Moment hierarchy for a Kitaev–Heisenberg-type model on the hyperoctagon lattice, K = (−1, −1, −1), J = 0.2

Spins 1/2 with Pauli matrices σ = (X, Y, Z) sit on the infinite hyperoctagon lattice (the cubic three-coordinated net (10,3)-a). Its 3D cell has eight sites (A1 to A4, B1 to B4), and B1(1,1,0) is B1 shifted by (1,1,0) cells. Each cell's twelve bonds form three symmetry classes:
class 1, K₁ = −1: x-bonds A1–B1, A2–B2, A3–B3, A4–B4; y-bonds A1–B2, A2–B1(1,1,0), A3–B4, A4–B3(−1,−1,0) (making chains)
class 2, K₂ = −1: z-bonds A1–A4(0,0,−1), A2–A3 (making dimers)
class 3, K₃ = −1: z-bonds B1–B2(0,−1,0), B3–B4(0,1,0) (making dimers)
H = Σ K σᵞᵢσᵞⱼ + J Σ σᵢ·σⱼ counts each bond once, with J = 0.2. Here γ is the bond's own axis. Bound the ground-state energy per site, e.

Bounds and proved ranges are rounded outwards (lower ends down, upper ends up). Gaps and percentages come from the printed numbers.

Let k₁, k₂, k₃ be the means of ⟨σᵞσᵞ⟩ over each class and c₁, c₂, c₃ those of ⟨σ·σ⟩ over each class. Then e = −k₁ − 0.25 k₂ − 0.25 k₃ + 0.2 c₁ + 0.05 c₂ + 0.05 c₃. A symmetry that permutes the bonds' axes permutes X, Y and Z with them, by a rotation that includes time reversal if the permutation is odd. One bond is diagonal in Bell states, with levels 0.4, 1.2, −0.8, −0.8. Term by term, e ≥ −(3/2) × 0.8 = −1.2000.

Any state bounds e from above. These repeat a unit along the given cell vectors, perhaps with commuting or disjoint gates on top, so that interval arithmetic can evaluate them on the infinite lattice.
optimized unit | repeated by | e ≤
eight unentangled spins | (1,0,0) (0,1,0) (0,0,1) | −0.6 + 10⁻⁶
eight spins with 12 commuting gates exp(−iθSᶻSᶻ), one a bond, in local axes | (1,0,0) (0,1,0) (0,0,1) | −0.6853
one 16-site cluster | (1,1,0) (1,−1,0) (0,0,1) | −0.6668
one 16-site cluster joined by two 4-site, two 3-site and one 2-site gate | (1,2,0) (1,0,0) (0,1,1) | −0.6896

The matrix ⟨P†Q⟩ over any list of operators is positive semidefinite in every state. A ground state averaged over symmetries keeps its energy, so entries can be equated under translations and 8 point operations, and many vanish or coincide by spin symmetries and time reversal. Optimizing over the remaining entries, or moments, is a semidefinite program, whose dual certificate is verified in interval arithmetic. Lists are centred on A1 and B1, with 1 included, and reach is the sum of an operator's sites' distances from the centre, in bonds. For example, with A1, B1, B2, A4(0,0,−1) as sites 0 to 3, the matrix's real part includes
P \ Q | X₀ | X₁ | X₂ | iZ₀Y₂ | iZ₀Y₃
X₀ | 1 | k₁ | ⟨X₀X₂⟩ | k₁ | ⟨Y₀Y₃⟩
X₁ | k₁ | 1 | ⟨X₁X₂⟩ | 0 | 0
X₂ | ⟨X₀X₂⟩ | ⟨X₁X₂⟩ | 1 | −⟨Z₀Z₂⟩ | 0
iZ₀Y₂ | k₁ | 0 | −⟨Z₀Z₂⟩ | 1 | ⟨Y₂Y₃⟩
iZ₀Y₃ | ⟨Y₀Y₃⟩ | 0 | 0 | ⟨Y₂Y₃⟩ | 1

rung | operators added (how many at each centre) | moments | e ≥ | relative gap to −0.6896 | seconds
1 | X, Y, Z to reach 1 (12+12); H's own bond strings to reach 1 (9+9) | 17 | −0.7986 | 16% | <0.1
2 | X, Y, Z to reach 2 (30+30); H's own bond strings to reach 3 (27+27) | 251 | −0.7986 | 16% | 0.1
3 | other Pauli strings on bonds to reach 3 (54+54) | 479 | −0.7513 | 8.9% | 0.2
4 | products of spins two steps apart to reach 2 (81+81) | 1257 | −0.7386 | 7.1% | 1
5 | three-spin products to reach 3 (243+243) | 1257 | −0.7175 | 4.0% | 1
6 | H's own bond strings to reach 5 (63+63); other Pauli strings on bonds to reach 7 (270+270) | 6964 | −0.7127 | 3.3% | 57
Three-spin products live on connected triples.

Starting from rung 5's −0.7175, each group of operators is either dropped or extended by one shell, and the extensions' gains were used to choose rung 6:
operators | e ≥ if dropped | next reach (how many) | moments | e ≥ if extended
X, Y, Z | −0.7175 | 3 (66+66) | 2656 | −0.7168
H's own bond strings | −0.7175 | 5 (63+63) | 2410 | −0.7166
other Pauli strings on bonds | −0.7175 | 5 (126+126) | 2785 | −0.7138
products of spins two steps apart | −0.7180 | not run | – | –
three-spin products | −0.7386 | not run | – | –
Dropping three-spin products costs most, 0.0211 or 76% of that rung's gap. Of the extensions that were run, that of other Pauli strings on bonds gains most, 0.0037 or 13% of that rung's gap. Adding other Pauli strings on bonds gained 0.0473 at first, but none of that is lost by dropping them now.

Rung 6 raises the −1.2000 found by hand to −0.7127, with a separate certificate that isn't printed. So −0.7127 ≤ e ≤ −0.6896, which is 0.0896 to 0.1127 below the unentangled state's −0.6. Diagonalizing 16 sites with periods (1,1,0) (1,−1,0) (0,0,1) gives an uncertified −0.7004. Minimizing and maximizing a mean under rung 5 and e ≤ −0.6896 bounds it too.
symmetry-averaged mean | rung 6, uncertified | best trial state | proved range
k₁ | 0.507 | 0.558 | 0.220 to 0.646
k₂ | 0.507 | 0.295 | 0.032 to 0.914
k₃ | 0.507 | 0.295 | not run
c₁ | 0.160 | 0.240 | not run
c₂ | 0.159 | −0.319 | not run
c₃ | 0.159 | −0.319 | −0.867 to 0.961

At other values of J, rung 5 and a state with commuting gates, its repeating unit and angles chosen afresh for each row, give these bounds, beside some of the rung's uncertified means:
J | e ≥ | e ≤ | relative gap | c₁ | c₂ | c₃
−0.4 | −1.2825 | −1.2325 | 4.1% | 0.88 | 0.88 | 0.88
−0.2 | −1.0299 | −0.9661 | 6.6% | 0.80 | 0.80 | 0.80
0 | −0.8204 | −0.7204 | 14% | 0.55 | 0.55 | 0.55
0.4 | −0.7141 | −0.7099 | 0.59% | −0.15 | −0.15 | −0.15
0.6 | −0.8187 | −0.8099 | 1.1% | −0.61 | −0.61 | −0.61
1 | −1.5668 | −1.2944 | 21% | −1.50 | −1.50 | −1.50